Contact forces on a line: energy bounds for AABB and AAABB with masses 2 : 3

Particles on a continuous line, at zero total momentum, have H = Σpᵢ²/2mᵢ − Σgᵢⱼ δ(xᵢ − xⱼ), with ħ = 1, masses m_A = 2 and m_B = 3, and couplings g_AA = −1, g_AB = 2 and g_BB = 2. Like particles are bosons. Bound the bottom E of the spectrum of AABB and AAABB, and test its stability.

Bounds given as decimals are rounded outwards (lower ones down, upper ones up), and decimal values of ε down. Percentages come from the printed numbers.

Pairs. If the kinetic energy is shared out as Σaᵢⱼpᵢⱼ², with pᵢⱼ conjugate to xᵢ − xⱼ, each attractive pair contributes at least −g²/4a. With μ the reduced mass, the naive a = 1/[2μ(N − 1)], for N particles, drops the pairs' overall motion, and Hall and Post's a = (mᵢ + mⱼ)/(2μΣm) does not. Their optimized version also mixes spectators' momenta into each pᵢⱼ (particles are numbered alphabetically). Percentages are gaps to the best upper bound, relative to its size.
For AABB, the attractive pairs AB and BB get a = (5/36, 1/9) and E ≥ 4 × (−36/5) − 9 = −189/5 (132%), or a = (5/24, 1/5) and E ≥ 4 × (−24/5) − 5 = −121/5 (49%). With p₁₃ = (p₁ − p₃)/2 − (31/144)p₂ − (5/36)p₄ and p₃₄ = (p₃ − p₄)/2, the shares can be a = (0.2442, 0.2059), rounded down, and E ≥ −21.24 (31%).
For AAABB, the attractive pairs AB and BB get a = (5/48, 1/12) and E ≥ 6 × (−48/5) − 12 = −348/5 (242%), or a = (25/144, 1/6) and E ≥ 6 × (−144/25) − 6 = −1014/25 (99%). With p₁₄ = (p₁ − p₄)/2 − (15/64)(p₂ + p₃) − (11/64)p₅ and p₄₅ = (p₄ − p₅)/2, the shares can be a = (0.23155, 0.18374), rounded down, and E ≥ −31.36 (54%).

Orderings. Cut space into the orderings of the particles, and split each contact's g into shares y and y′ for the two orderings that meet there. In one ordering, give the particles numbers u that step up by y from left to right. Completing the squares |∂ᵢΨ + 2mᵢuᵢΨ|², with Σmu shifted to 0, absorbs those shares and leaves the energy ε = −2[Σmu² − (Σmu)²/Σm], so E ≥ min ε. One choice is y = g/2. Another is Barta's, 2mᵢuᵢ = −∂ᵢ ln ψ for ψ = exp(−Σκᵢⱼ|xᵢ − xⱼ|) with κ = μg, and then ε is ψ's local energy. Mirror images are counted together.
For AABB, κ = −1 (AA), 12/5 (AB) and 3 (BB).
ordering | ε for y = g/2 | 2mu from ψ | its ε
AABB | −11 | −19/5, −29/5, 9/5, 39/5 | −227/10
ABAB | −124/5 | −19/5, −3, −1, 39/5 | −31/2
ABBA | −21 | −19/5, −3, 3, 19/5 | −511/50
BAAB | −29/4 | −39/5, 1, −1, 39/5 | −1039/50
Halving is limited by ABAB, where u = (0, 1, 2, 3) and E ≥ −2[38 − 16²/10] = −124/5 (53%). Barta's choice is limited by AABB, and gives E ≥ −227/10 (40%).
For AAABB, κ = −1 (AA), 12/5 (AB) and 3 (BB).
ordering | ε for y = g/2 | 2mu from ψ | its ε
AAABB | −11 | −14/5, −24/5, −34/5, 21/5, 51/5 | −989/25
AABAB | −173/6 | −14/5, −24/5, −3/5, −2, 51/5 | −653/25
AABBA | −73/3 | −14/5, −24/5, −3/5, 27/5, 14/5 | −73/5
ABAAB | −419/24 | −14/5, −27/5, 0, −2, 51/5 | −629/25
ABABA | −44 | −14/5, −27/5, 0, 27/5, 14/5 | −341/25
BAAAB | −5 | −51/5, 2, 0, −2, 51/5 | −917/25
Halving is limited by ABABA, where u = (0, 1, 2, 3, 4) and E ≥ −2[70 − 24²/12] = −44 (116%). Barta's choice is limited by AAABB, and gives E ≥ −989/25 (94%).

Best shares. Maximizing min ε, with y + y′ ≥ g at each contact, is a convex problem, whose solution is rounded here. The last column compares its multipliers with the orderings' probabilities in the best one-term trial state, each rounded so that they add up to 1. For AABB:
ordering | y | ε | probability
AABB | −0.5, 1.396, 1 | −16.51 | 0.325 / 0.277
ABAB | 0.595, 0.604, 1.201 | −16.53 | 0.328 / 0.337
ABBA | 0.799, 1, 0.799 | −16.50 | 0.239 / 0.287
BAAB | 1.405, −0.5, 1.405 | −16.51 | 0.108 / 0.099
So E ≥ −16.53, and with six decimals in y, E ≥ −16.51 (1.5%, 0.06 s).
For AAABB:
ordering | y | ε | probability
AAABB | −0.5, −0.5, 1.65, 1 | −21.34 | 0.173 / 0.111
AABAB | −0.5, 0.88, 0.35, 1.44 | −21.29 | 0.187 / 0.160
AABBA | −0.5, 1.13, 1, 0.56 | −21.31 | 0.311 / 0.377
ABAAB | 0.23, 1.12, −0.5, 1.64 | −21.41 | 0.153 / 0.147
ABABA | 0.36, 0.87, 0.87, 0.36 | −21.19 | 0.134 / 0.174
BAAAB | 1.77, −0.5, −0.5, 1.77 | −21.36 | 0.042 / 0.031
So E ≥ −21.41, and with six decimals in y, E ≥ −21.31 (4.6%, 0.04 s).

Upper bounds. The state exp(−Σ c × gap between neighbours) is continuous if each rate c depends only on the two groups that the gap separates, and an ordering then has weight Π1/c, as does its mirror image.
For AABB, ψ has c = 19/5 (A|ABB), 39/5 (B|AAB), 48/5 (AA|BB) and 34/5 (AB|AB), and the weighted mean of its ε gives E ≤ −15.82. Rates (4.4, 7.5, 9, 7.4) give −16.16, and a sum of six such terms gives −16.26 (3.3 s).
For AAABB, ψ has c = 14/5 (A|AABB), 51/5 (B|AAAB), 38/5 (AA|ABB), 41/5 (AB|AAB) and 72/5 (BB|AAA), and the weighted mean of its ε gives E ≤ −19.21. Rates (3.9, 9.2, 8.3, 9, 13) give −20.27, and a sum of six such terms gives −20.37 (1.7 s).

Result. The same method bounds the fragments, whose energies are the break-up thresholds. For AABB, −16.51 ≤ E ≤ −16.26. The thresholds obey E(ABB) ≥ −10.39, E(AB) + E(AB) ≥ −4.80, E(AAB) ≥ −4.15 and E(BB) + E(AA) ≥ −3.00, so AABB is stable by at least 5.8. For AAABB, −21.31 ≤ E ≤ −20.37. The thresholds obey E(AABB) ≥ −16.51, E(ABB) + E(AA) ≥ −10.39, E(AAB) + E(AB) ≥ −6.55 and E(AAAB) ≥ −5.43, and the rest are no lower than the last, so AAABB is stable by at least 3.8.